Levels of the one-dimensional well (1 + 0.5 tanh(x)) sech²(x), from integrals of the potential

On the whole line, H = −d²/dx² − g v(x), with v = (1 + 0.5 tanh(x)) sech²(x). Write its levels as −κ², with κ₁ > κ₂ > …. Bound κ₁ for g = 0.25, 0.8, 2, 4, 6 and 20, using only integrals of v and its derivatives. Relative errors are in brackets.

Bounds are rounded outwards (lower ones down, upper ones up). Percentages come from the printed numbers.

The Faddeev–Zakharov trace identities say that Σκ = I₁ + m₀, Σκ³ = I₃ − 3m₂, Σκ⁵ = I₅ + 5m₄ and Σκ⁷ = I₇ − 7m₆. The I are the Korteweg–de Vries integrals below, and mₙ = −∫₀^∞ kⁿ ln|t(k)| dk/π, where t is the transmission amplitude. Since |t| ≤ 1, the mₙ are moments of a positive measure, and dropping them gives bounds that alternate in direction.

Here v′ = (1/2 − 2 tanh(x) − 3 tanh²(x)/2) sech²(x) and v″ = 2(−1 − 2 tanh(x) + 3 tanh²(x) + 3 tanh³(x)) sech²(x). Over the whole line, and enclosed in interval arithmetic,
∫v = 2
∫v² = 7/5 = 1.4
∫v³ = 124/105 ≈ 1.180952
∫v⁴ = 1234/1155 ≈ 1.0683983
∫v′² = 44/35 ≈ 1.2571429
∫vv′² = 16/21 ≈ 0.7619048
∫v″² = 144/35 ≈ 4.114286

I₁ = (1/4)∫gv ≈ 0.5000000g
I₃ = (3/16)∫g²v² ≈ 0.2625000g²
I₅ = (5/32)∫(g³v³ − g²v′²/2) ≈ 0.1845238g³ − 0.09821429g²
I₇ = (35/256)∫(g⁴v⁴ − 2g³vv′² + g²v″²/5) ≈ 0.1460701g⁴ − 0.2083333g³ + 0.1125000g²

For g ≤ 2 there is exactly one level: I₁ > 0 requires one, a wall at x = 0.25 removes at most one, and a validated node count finds none on either side of it. So κ₁ lies above I₁ and I₅^(1/5) (if I₅ > 0), and below I₃^(1/3) and I₇^(1/7). Cauchy–Schwarz does better: m₂² ≤ m₀m₄ raises the lower bound, and m₄² ≤ m₂m₆ lowers the upper one. Errors are measured from the middle of the node count's interval.
- g = 0.25: the four integrals are about 0.125000, 0.0164063, −0.00325521 and 0.00434663. So κ₁ is above 0.125 (40%), and below 0.255 (22%) and 0.460 (121%). Cauchy–Schwarz leaves 0.152 (27%) to 0.237 (14%), and node counting gives 0.2084 < κ₁ < 0.2085.
- g = 0.8: the four integrals are about 0.400000, 0.168000, 0.0316190 and 0.0251637. So κ₁ is above 0.400 (25%) and 0.501 (5.6%), and below 0.552 (4.0%) and 0.591 (11%). Cauchy–Schwarz leaves 0.515 (3.0%) to 0.5379 (1.3%), and node counting gives 0.53093 < κ₁ < 0.53094.
- g = 2: the four integrals are about 1.000000, 1.050000, 1.083333 and 1.120455. So κ₁ is above 1.000 (1.6%) and 1.016137 (0.0093%), and below 1.01640 (0.017%) and 1.01639 (0.016%). Cauchy–Schwarz leaves 1.016141 (0.0089%) to 1.016263 (0.0031%), and node counting gives 1.016231 < κ₁ < 1.016232.

With any number of levels, κ₁³ ≤ I₃, κ₁⁷ ≤ I₇ and κ₁² ≥ I₅/I₃. If κ₁³ has to exceed I₃/2, then κ₁⁵ + (I₃ − κ₁³)^(5/3) ≥ I₅ is stronger.
- g = 4: the four integrals are about 2.00000, 4.20000, 10.2381 and 25.8606. So κ₁ is below 1.614 (1.4%) and 1.59150 (0.014%), and above 1.561 (1.9%) and 1.59065 (0.040%). As I₁ exceeds the best upper bound, there are at least two levels. Node counting gives 1.591283 < κ₁ < 1.591284, and numerically κ ≈ 1.5913 and 0.53577, whose cubes make up 99.6% of I₃.
- g = 6: the four integrals are about 3.00000, 9.45000, 36.3214 and 148.357. So κ₁ is below 2.115 (3.6%) and 2.0427 (0.090%), and above 1.960 (4.0%) and 2.040843 (0.0013%). As I₁ exceeds the best upper bound, there are at least two levels. Node counting gives 2.040870 < κ₁ < 2.040871, and numerically κ ≈ 2.0409 and 0.98260, whose cubes make up all but at most 0.01% of I₃.
- g = 20: the four integrals are about 10.0000, 105.000, 1436.90 and 21749.5. So κ₁ is below 4.72 (15%) and 4.166 (1.8%), and above 3.69 (9.9%). As I₁ exceeds twice the best upper bound, there are at least three levels. Node counting gives 4.0941 < κ₁ < 4.0942, and numerically κ ≈ 4.094, 3.031, 1.976 and 0.9357, whose cubes make up all but at most 0.01% of I₃.